Beyond T2 with three-electron density matrices: H₂CSiCH₂ with its H1–C1–C2–H3 dihedral at 40°, (8e, 8o)

The model geometry is D2d, with these bond lengths in Å: each Si–C 1.70; C1–H1, C1–H2, C2–H3, C2–H4 1.09. Angles: C1–Si–C2 180°, H1–C1–Si 121°. Dihedral: H1–C1–C2–H3 −90°. From there the two halves turn rigidly about C1–C2, until the dihedral H1–C1–C2–H3 is 40°. H is the Coulomb Hamiltonian of 8 electrons in the 8 natural orbitals of a ¹A CASSCF/cc-pVDZ solution, with 11 inner orbitals (4 a, 3 b₁, 2 b₂, 2 b₃) kept full. This finite model is defined by its integrals in double precision, and its lower bounds say nothing about the continuum.

Orbitals (D2 labels; main atomic weights):
1 (a): σ(Si–C); Si 3s 48%, C 2p 39%
2 (b₁): σ(Si–C); C 2p 48%, Si 3p 37%
3 (b₃): π(Si–C); C 2p 54%, Si 3p 44%
4 (b₂): π(Si–C); C 2p 71%, Si 3p 26%
5 (b₃): π*(Si–C); Si 3p 52%, C 2p 45%
6 (b₂): π*(Si–C); Si 3p 61%, C 2p 29%
7 (a): σ*(Si–C); Si 3s 50%, C 2p 29%
8 (b₁): σ*(Si–C); Si 3p 51%, C 2s 20%, non-valence 10%

The determinant Φ with occupations |22220000⟩ lies at −366.8369 hartree. E is H's lowest singlet eigenvalue, in millihartree (mEh) from there, and −E will be called the correlation energy. How much of the gap that the two-electron conditions leave do the four three-electron conditions close, and which of them matter?

Energy bounds are rounded outwards (lower ones down, upper ones up). The gaps and percentages that follow come from the printed numbers, except the last sentence's shares, which are rounded to add up to 100%.

⟨H⟩ is linear in the one- and two-electron density matrices (the moments), so its minimum under conditions that every state obeys is a lower bound, here certified in interval arithmetic. The minimizing moments are called the optimum. With annihilators a, occupations n = a†a and their total N, ⟨B†B⟩ ≥ 0 for any linear combination B of monomials aa (D), a†a† (Q) or a†a (G). For aaa (T1) or a†aa (T2), the three-electron terms cancel in ⟨B†B + BB†⟩ ≥ 0. The moments are spin-invariant, and obey the sum rules ⟨X(N − 8)⟩ = ⟨XS_z⟩ = 0 for X = 1 or a†a.

Full CI (468 ¹A functions) gives a state Ψ with the leading weights |22220000⟩ 0.899, |22111100⟩ 0.024, |22200200⟩ 0.0097, |21211010⟩ 0.0083, |22022000⟩ 0.0072, |22202000⟩ 0.0070. Ψ proves E ≤ −103.5048 and is numerically exact, so a lower bound's gap to that is its own slack. With two-electron moments alone:
conditions | E ≥ | gap | gap over −E | seconds
DQG | −115.32 | 11.8152 | 11% | 0.3
DQG+T1 | −108.60 | 5.0952 | 4.9% | 0.6
DQG+T1+T2 | −104.091 | 0.5862 | 0.57% | 3.1

T1 and T2 each ask only that a sum of two squares be positive. With three-electron moments as further unknowns, each square can be held positive alone: ⟨B†B⟩ ≥ 0 for B of type aaa (D3) and a†a†a† (Q3), which add up to T1, and a†aa (E3) and a†a†a (F3), which add up to T2. The sum rules, now also with X = a†a†aa, tie the 56 electron triples to the 28 pairs. The unknowns grow from 316 to 4,348, and the new conditions are matrices of these sizes, by spatial symmetry.
operators | a | b₁ | b₂ | b₃
D3, Q3, spin 1/2 | 42 | 42 | 42 | 42
D3, Q3, spin 3/2 | 14 | 14 | 14 | 14
E3, F3, spin 1/2 | 128 | 128 | 128 | 128
E3, F3, spin 3/2 | 56 | 56 | 56 | 56

Each line below adds some of them to DQG+T1+T2. An eigenvalue is the least value of a condition's mean square over B with coefficients of norm 1, and the last column has those below −10⁻⁵ of the conditions left out, at the optimum found. That optimum is uncertified. Its three-electron moments do not enter ⟨H⟩ and need not be unique, so one violated inequality can sometimes be mended at no cost, even where the whole condition cannot.
added | E ≥ | gap over −E | share of the DQG+T1+T2 gap closed | seconds | eigenvalues
D3 and Q3 | −104.091 | 0.57% | 0% | 64 | E3 −0.0031, F3 −0.0030
E3 | −103.6926 | 0.18% | 68% | 73 | D3 −0.00003, Q3 −0.0021, F3 −0.0030
F3 | −103.7020 | 0.19% | 66% | 74 | D3 −0.00088, Q3 −0.00008, E3 −0.0013
E3 and F3 | −103.5613 | 0.055% | 90% | 80 | D3 −0.00003, Q3 −0.00004
all four | −103.5594 | 0.053% | 91% | 78 | –

With D3 and Q3, the optimum violates E3, for example on orbitals 1 [σ(Si–C)], 3, 4 [π(Si–C)], 5, 6 [π*(Si–C)] and 7 [σ*(Si–C)]. Take B₁ = a†₆↓a₆↑a₄↑, B₂ = a†₃↓a₆↑a₅↑ and B₃ = a†₁↓a₇↑a₆↑.
rounded mean of | Ψ | optimum
B₁†B₁ = n₄↑n₆↑(1−n₆↓) = n₄↑n₆↑ − n₄↑n₆↑n₆↓ | 0.01114 | 0.01111
B₂†B₂ = (1−n₃↓)n₅↑n₆↑ | 0.00102 | 0.00075
B₃†B₃ = (1−n₁↓)n₆↑n₇↑ | 0.00031 | 0.00017
B₁†B₂ = n₆↑a†₃↓a†₄↑a₆↓a₅↑ | −0.00291 | −0.00280
B₁†B₃ = n₆↑a†₁↓a†₄↑a₇↑a₆↓ | 0.00098 | 0.00093
B₂†B₃ = n₆↑a†₁↓a†₅↑a₇↑a₃↓ | −0.00029 | 0.00013
For B = B₁ + 3B₂ − 3B₃, the last column gives ⟨B†B⟩ = 0.01111 + 9×0.00075 + 9×0.00017 − 6×0.00280 − 6×0.00093 − 18×0.00013 = −0.00533, against 0.00499 in Ψ. T2 lets this pass, because the optimum's ⟨BB†⟩ is about 16, which makes up for it. Imposing this 3×3 block alone gains next to nothing.

With E3, the optimum violates F3, for example on orbitals 1, 2 [σ(Si–C)] and 3, 4 [π(Si–C)]. Take B₁ = a†₁↑a†₄↑a₂↓ and B₂ = a†₁↑a†₃↑a₁↓.
rounded mean of | Ψ | optimum
B₁†B₁ = (1−n₁↑)n₂↓(1−n₄↑) = n₂↓ − n₁↑n₂↓ − n₂↓n₄↑ + n₁↑n₂↓n₄↑ | 0.0005 | 0.0001
B₂†B₂ = (1−n₁↑)n₁↓(1−n₃↑) | 0.0004 | −0.0001
B₁†B₂ = −(1−n₁↑)a†₂↓a†₃↑a₄↑a₁↓ | 0.0001 | −0.0004
The last column's −0.0001 for B₂ is already impossible, and the cross term makes it worse. For B = B₁ + B₂, ⟨B†B⟩ = 0.0001 − 0.0001 − 2×0.0004 = −0.0008, against 0.0011 in Ψ. T2 lets this pass, because the optimum's ⟨BB†⟩ is about 0.025, which makes up for it. Imposing this 2×2 block alone gains next to nothing.

With F3, the optimum violates E3, for example on orbitals 5, 6 [π*(Si–C)] and 7, 8 [σ*(Si–C)]. Take B₁ = a†₆↓a₇↑a₆↑ and B₂ = a†₆↓a₈↑a₅↑.
rounded mean of | Ψ | optimum
B₁†B₁ = n₆↑(1−n₆↓)n₇↑ = n₆↑n₇↑ − n₆↑n₆↓n₇↑ | 0.00128 | 0.00113
B₂†B₂ = n₅↑(1−n₆↓)n₈↑ | 0.00042 | 0.00039
B₁†B₂ = (1−n₆↓)a†₆↑a†₇↑a₈↑a₅↑ | −0.00055 | −0.00076
In the last column the cross term's size exceeds the Cauchy–Schwarz limit √(0.00113×0.00039) = 0.00066. For B = B₁ + 2B₂, ⟨B†B⟩ = 0.00113 + 4×0.00039 − 4×0.00076 = −0.00035, against 0.00076 in Ψ. T2 lets this pass, because the optimum's ⟨BB†⟩ is about 0.094, which makes up for it. Imposing this 2×2 block alone gains next to nothing.

The optima can be compared with Ψ. In this selection, n with no arrow counts both spins, and S is an orbital's spin.
rounded mean of | Ψ | all four | DQG+T1+T2 | DQG
n₁ | 1.975 | 1.975 | 1.974 | 1.966
n₂ | 1.963 | 1.963 | 1.962 | 1.960
n₃ | 1.935 | 1.935 | 1.935 | 1.924
n₄ | 1.917 | 1.917 | 1.916 | 1.905
n₅ | 0.076 | 0.076 | 0.076 | 0.083
n₆ | 0.069 | 0.069 | 0.070 | 0.086
n₇ | 0.051 | 0.051 | 0.053 | 0.060
n₈ | 0.014 | 0.014 | 0.014 | 0.016
a†₆↑a†₆↓a₄↓a₄↑ | −0.099 | −0.099 | −0.100 | −0.106
a†₅↑a†₅↓a₃↓a₃↑ | −0.086 | −0.086 | −0.087 | −0.100
a†₅↑a†₅↓a₄↓a₄↑ | −0.084 | −0.084 | −0.083 | −0.085
S₃·S₄ | −0.019 | −0.019 | −0.019 | −0.016
S₅·S₆ | −0.019 | −0.019 | −0.019 | −0.014

So −103.5594 ≤ E ≤ −103.5048. The three-electron conditions divide the gap by about 0.5862/0.0546 = 11, for 25 times the run time. What is left is the sum of the certificate's squares in Ψ. In the one found, before rounding, F3 holds 52%, E3 holds 42%, Q3 holds 5% and the others 1%.